Frustrating spins 1 and 5/2 on a centred wheel with 6 spokes

Sites 1, 3, 5, 7 have spin s = 5/2; sites 2, 4, 6 have spin s = 1. H = Σ J Sᵢ·Sⱼ over 12 bonds:
J = 2 on 1–2, 1–6, 2–3, 3–4, 4–5, 5–6
J = 1 on 2–7, 4–7, 6–7
J = x on 1–7, 3–7, 5–7
As x rises from 0, bound the first point x* at which the ground state's total spin changes.

Bounds are rounded outwards (lower ones down, upper ones up), and the intercepts and slopes of the states' lines are rounded up. Percentages come from the printed bounds.

Write H = A + xB. For x ≤ 0, Lieb–Mattis applies to the sublattices {1,3,5,7} and {2,4,6}, of spins 4×5/2 = 10 and 3×1 = 3, so S = 7. Let E be the lowest energy with S = 7, and F that of the other 13 sectors. Certified diagonalization (0.4 s) gives, at x = 0:
S | multiplets | energy ≥ | slope ⟨B⟩ ≤
3 | 567 | −30.885 | −15.119
4 | 571 | −33.609 | −8.294
5 | 510 | −36.500 | −0.400
6 | 408 | −39.508 | 8.540
7 | 293 | −42.602 | 18.512
8 | 189 | −32.319 | 18.523
9 | 108 | −20.780 | 18.551
10 | 53 | −8.011 | 18.588
The 6 sectors left out have energy ≥ −28.412.

Split B into solvable pieces, with S(…) summing spins:
  S₇·S(1,3,5) ≥ −(5/2)×(15/2 + 1) = −21.25
So B ≥ −21.25. By Weyl, F ≥ −39.508 − 21.25x while E's state at x = 0 gives E ≤ −42.601 + 18.512x, so x* ≥ 3.093/39.762 ≥ 0.0777.

E and F are concave, so they lie above their chords and below their states' lines ⟨A⟩ + x⟨B⟩. The spin holds while one of E's lines is under F's chords, and has changed once one of F's lines is under E's chords. A coarse scan first finds the spin changed at x = 0.5, so start there.
x = 0.5: E ≥ −33.369 with line −42.567 + 18.398x, and F ≥ −38.847 (S = 2) with line −28.39 − 20.912x.
  −42.601 + 18.512x minus F's chord is −3.093 at 0 and 5.502 at 0.5, so x* ≥ 0.5×3.093/8.595 ≥ 0.17.
  S = 6's line from x = 0, −39.507 + 8.54x, minus E's chord is 3.095 at 0 and −1.868 at 0.5, so x* ≤ 0.5×3.095/4.963 ≤ 0.32.
x = 0.25: E ≥ −37.979 with line −42.595 + 18.471x, and F ≥ −37.379 (S = 6) with line −39.5 + 8.486x.
  [0, 0.25] is safe: at worst, at 0.25, −37.977 < −37.379.
  −42.595 + 18.471x minus F's chord is −0.59825 at 0.25 and 5.4875 at 0.5, so x* ≥ 0.25 + 0.25×0.59825/6.08575 ≥ 0.274.
  −39.5 + 8.486x minus E's chord is 0.6005 at 0.25 and −1.888 at 0.5, so x* ≤ 0.25 + 0.25×0.6005/2.4885 ≤ 0.311.
x = 0.33: E ≥ −36.502 with line −42.59 + 18.453x, and F ≥ −36.701 (S = 6) with line −39.492 + 8.461x.
  −42.59 + 18.453x minus F's chord is −0.59775 at 0.25 and 0.20049 at 0.33, so x* ≥ 0.25 + 0.08×0.59775/0.79824 ≥ 0.3099.
  −39.5 + 8.486x minus E's chord is 0.6005 at 0.25 and −0.19762 at 0.33, so x* ≤ 0.25 + 0.08×0.6005/0.79812 ≤ 0.3102.

So 0.3099 ≤ x* ≤ 0.3102. The width is 0.097% of the lower end, and Weyl's bound reached 25% of that end. To first order in x, S = 6 would cross at (−39.508 + 42.602)/(18.512 − 8.54) ≈ 0.310. Classical spins start to cant near 0.320. Further diagonalization finds a ground state with S = 6 at x = 0.311; S = 2 at x = 0.5, 1, 1.5, 2, 3, 5 and 10.